Relaxation of a shock in a biased exclusion process with up to 3 particles a site

A particle hops from a site with a to a neighbour with b at rate u(a)v(b) times 3/4 to the right and 1/4 to the left, where u(1…3) = 1, 2, 2 and v(0…2) = 2, 1, 2. Detailed balance makes minus the generator similar to a symmetric H = Σhᵢ on the infinite chain. Bound Δ, the infimum of its positive spectrum over finite changes to the empty chain, the full chain and the kink that is empty on the left and full on the right.

All bounds are rounded outwards (lower ones down, upper ones up). The percentage width comes from the printed bounds, as does the percentage after “more than”, which is rounded up.

By occupations, minus the generator has these nonzero blocks on one bond:
01 10: [[1,−1], [−3,3]]/2, eigenvalues 0, 2
02 11 20: [[4,−4,0], [−3,4,−1], [0,−12,12]]/4, characteristic polynomial x(2x² − 10x + 11), eigenvalues 0, (5 − √3)/2, (5 + √3)/2
03 12 21 30: [[2,−2,0,0], [−3,4,−1,0], [0,−3,4,−1], [0,0,−6,6]]/2, characteristic polynomial x(x − 4)(4x² − 16x + 13), eigenvalues 0, (4 − √3)/2, (4 + √3)/2, 4
13 22 31: [[1,−1,0], [−6,8,−2], [0,−3,3]]/2, characteristic polynomial x(4x² − 24x + 23), eigenvalues 0, (6 − √13)/2, (6 + √13)/2
23 32: [[1,−1], [−3,3]], eigenvalues 0, 4
The largest eigenvalue of any block is at most 49/10. The slowest blocks on two bonds are
002 011 020 101 110 200: [[4,−4,0,0,0,0], [−3,6,−1,−2,0,0], [0,−12,16,0,−4,0], [0,−6,0,8,−2,0], [0,0,−3,−6,10,−1], [0,0,0,0,−12,12]]/4, characteristic polynomial x(x − 2)(16x⁴ − 192x³ + 804x² − 1360x + 741), eigenvalues 0, 1.04, 2, 2.67, 3.48, …
3 particles: eigenvalues 0, 0.677, 1.75, 2.21, 2.47, …
4 particles: eigenvalues 0, 0.862, 1.63, 1.82, 2.72, …
5 particles: eigenvalues 0, 0.936, 1.72, 1.74, 2.61, …
6 particles: eigenvalues 0, 0.856, 1.48, 2.22, 2.80, …
133 223 232 313 322 331: [[1,−1,0,0,0,0], [−6,10,−2,−2,0,0], [0,−6,8,0,−2,0], [0,−3,0,4,−1,0], [0,0,−6,−6,14,−2], [0,0,0,0,−3,3]]/2, characteristic polynomial x(x² − 10x + 13)(4x³ − 40x² + 107x − 68), eigenvalues 0, 0.927, 5 − 2√3, 3.04, 6.03, …

Upper bounds. A lone particle or hole has the band w(1 − (√3/2)cos k), with w = 2 or 4, so Δ ≤ 0.267950. A kink's sector has exactly one zero mode, so by min–max the second level of any truncation is at least Δ. The configurations …0033…, …001233…, …0010233…, …002133…, …0013233… give [[2,−2,0,0,0], [−3,7,−1,−1,−2], [0,−3,8,0,0], [0,−3,0,7,0], [0,−6,0,0,10]]/2, whose lowest level is about 0.296 and whose second is at most 2.36. A droplet, a few particles in the empty chain or holes in the full one, has no zero mode, so its first level counts. It is taken up to translation, at k = 0. Keeping more and more configurations:
sector of | configurations kept | Δ ≤ | seconds, including any abandoned larger truncations
…0033… | 5, 22, 198 | 2.36, 1.01, 0.487 | 0.6
…00133… | 7, 27, 232 | 2.11, 1.15, 0.526 | 0.6
…00233… | 7, 27, 232 | 1.79, 1.11, 0.550 | 0.6
…00200… | 3, 5, 9, 15, 31 | 1.01, 0.669, 0.559, 0.534, 0.528 | 0.04
…00300… | 6, 15, 45, 120, 496 | 1.61, 1.05, 0.824, 0.779, 0.769 | 1
…003100… | 10, 31, 122, 441 | 2.04, 1.43, 1.11, 1.02 | 1
…33133… | 3, 5, 9, 15, 31 | 0.893, 0.768, 0.735, 0.733, 0.733 | 0.05
…33033… | 6, 15, 45, 120, 496 | 1.57, 1.18, 1.07, 1.06, 1.06 | 1
…330233… | 10, 31, 122, 441 | 1.84, 1.39, 1.23, 1.21 | 1

Lower bounds. Let εₘ be the least nonzero level of m consecutive terms with open ends. Terms more than 1 apart commute, so their products are ≥ 0, and ‖h‖ ≤ 4.9. Squaring the block and adding its translates, as Knabe did, then gives Δ ≥ (mεₘ − 4.9)/(m − 1), which no length below makes positive. More flexibly, a semidefinite program makes Σᵢⱼhᵢhⱼ/(m − |i − j|) − γΣhᵢ/m + Y⊗1 − 1⊗Y ≥ 0 on the block, where Y acts on the excited states of m − 1 terms, within each class of strings that they connect. Over all translates Y cancels and only distant products are missing, so H² ≥ γH and Δ ≥ γ.
m | largest matrix | εₘ ≥ | particles in it | unknowns in Y | γ | seconds
2 | 12 | 0.6769 | 3 | 14 | 0.225 | 0.07
3 | 44 | 0.5086 | 3 | 258 | 0.267933 | 0.3
4 | 155 | 0.4284 | 3 | – | not run | 0.08
5 | 580 | 0.3836 | 3 | – | not run | 1

What mattered at m = 3. Each version of that inequality is limited by a worst block state (uncertified), whose products at distance 0, 1, … add up to about the best γ, in units of its energy. With Y = 0 it has 17, 46, 37% of its energy on successive terms, whereas Y forces equal shares.
version | % of its energy in the leading parts of h, by particles n on the bond | products by distance | γ
Y = 0 | n = 1: 41, n = 3: 30, n = 2: 29 | 1.684, −1.751, 0.006 | none
no products beyond distance 1 | n = 1: 79, n = 3: 9, n = 2: 9, n = 4: 2, the rest: 1 | 1.941, −1.677 | 0.2639
full | n = 1: 98, n = 2: 1, n = 3: 1, the rest: <1 | 1.995, −1.728, 0.0002 | 0.267933

So 0.267933 ≤ Δ ≤ 0.267950, a width of 0.0063% of the upper bound. No kink or droplet has a positive level more than 0.0064% below the lower of the lone particle's and hole's bands.